Shifting the density of four strictly correlated atoms on 7 sites of a face-centred cubic lattice

A finite lattice model has four atoms, at most one per site. With coordinates in units of 1/√2, the sites are A (1,1,0), B (0,2,0), C (1,0,1), D (0,1,1), E (1,2,1), F (1,1,2), G (2,2,2). The soft-core pair energy 100/(1 + r⁶/8) is rounded to w = 89, 50, 23, 11 at squared distances r² = 1, 2, 3, 4. For 0 ≤ x ≤ 0.8 the mean occupations are ρ = A 1 − x, B 1 − x, C 0.3, D 0.2 + x, E 0.6, F 0.7, G 0.2 + x. A plan is a mixture of configurations (lists of occupied sites) with these means, and V(x) is the least mean repulsion of any plan.

The pair energies are
   B  C  D  E  F  G
A 89 89 89 89 50 23
B    23 89 89 23 11
C       89 50 89 23
D          89 89 23
E             89 89
F                89

Lower bounds. For a potential u on the sites, let c be the least of repulsion minus summed u over the 35 configurations. Averaging over a plan gives V(x) ≥ c + Σ u_i ρ_i(x), a line of slope u_D + u_G − u_A − u_B. Each u below is optimal at the stated x, and a configuration that attains c is in brackets.
1. At x = 0, u = (171, 105, 105, 171, 171, 105, 0) has c = 429 − 552 = −123 (ABCE) and Σuρ = 517.8 − 105x, so V ≥ 394.8 − 105x.
2. At x = 0.8, u = (39, 0, 0, 78, 144, 105, 27) has c = 285 − 171 = 114 (ABFG) and Σuρ = 219.9 + 66x, so V ≥ 333.9 + 66x.
3. Lines 1 and 2 cross at x ≈ 0.36, where u = (93, 66, 27, 132, 144, 93, 0) has c = 324 − 291 = 33 (ABDG) and Σuρ = 345 − 27x, so V ≥ 378 − 27x.
4. Lines 1 and 3 cross at x ≈ 0.22, where u = (132, 66, 66, 132, 144, 93, 0) has c = 258 − 264 = −6 (ABCG) and Σuρ = 395.7 − 66x, so V ≥ 389.7 − 66x.
5. Lines 2 and 3 cross at x ≈ 0.47, where u = (81, 42, 27, 120, 132, 93, 0) has c = 285 − 216 = 69 (ABFG) and Σuρ = 299.4 − 3x, so V ≥ 368.4 − 3x.
6. Lines 1 and 4 cross at x ≈ 0.13, where u = (144, 78, 78, 144, 144, 105, 0) has c = 363 − 405 = −42 (ABCF) and Σuρ = 434.1 − 78x, so V ≥ 392.1 − 78x.

Upper bounds. At both ends, and wherever the highest line changes, a plan attains it:
x = 0: 0.5 ABEF + 0.2 ABCG + 0.2 ABDF + 0.1 ABCE costs 0.5·429 + 0.2·258 + 0.2·429 + 0.1·429 = 394.8.
Lines 1 and 6, x = 2.7/27 = 0.1: 0.5 ABEF + 0.2 ABCG + 0.1 ABDF + 0.1 ADEF + 0.1 BCDG costs 0.5·429 + 0.2·258 + 0.1·429 + 0.1·495 + 0.1·258 = 384.3.
Lines 6 and 4, x = 2.4/12 = 0.2: 0.4 ABEF + 0.2 ADEF + 0.2 BCDG + 0.1 ABCG + 0.1 ABFG costs 0.4·429 + 0.2·495 + 0.2·258 + 0.1·258 + 0.1·285 = 376.5.
Lines 4 and 3, x = 11.7/39 = 0.3: 0.2 ABEF + 0.2 ABFG + 0.2 ADEF + 0.2 BCDG + 0.1 ADEG + 0.1 BCEF costs 0.2·429 + 0.2·285 + 0.2·495 + 0.2·258 + 0.1·402 + 0.1·363 = 369.9.
Lines 3 and 5, x = 9.6/24 = 0.4: 0.2 ABFG + 0.2 ADEF + 0.2 ADEG + 0.2 BCEF + 0.1 BCDG + 0.1 BDFG costs 0.2·285 + 0.2·495 + 0.2·402 + 0.2·363 + 0.1·258 + 0.1·324 = 367.2.
Lines 5 and 2, x = 34.5/69 = 0.5: 0.3 ADEG + 0.3 BCEF + 0.2 ADFG + 0.2 BDFG costs 0.3·402 + 0.3·363 + 0.2·363 + 0.2·324 = 366.9.
x = 0.8: 0.3 CDEG + 0.3 DEFG + 0.2 ADFG + 0.2 BDFG costs 0.3·363 + 0.3·468 + 0.2·363 + 0.2·324 = 386.7.
Mixing neighbouring plans attains it in between, so V is exact throughout. Its greatest sag below its end-to-end chord is 23.55, and relative to that the largest gap was 47% with 2 lines, 14% with 3, 7.6% with 4 and 3.5% with 5.

At a kink two potentials are optimal, so their difference stops a combination of counts n from fluctuating:
x | slope | in every optimal plan
0.1 | −105 → −78 | n(FG) = 1
0.2 | −78 → −66 | n(EG) = 1
0.3 | −66 → −27 | n(AC) = 1
0.4 | −27 → −3 | n(CFG) − n(B) = 1
0.5 | −3 → 66 | 23n(G) + 18n(EF) + 5n(C) = 41, and also n(CG) = 1
For any bias b between −3 and 66, V(x) − bx is least at x = 0.5.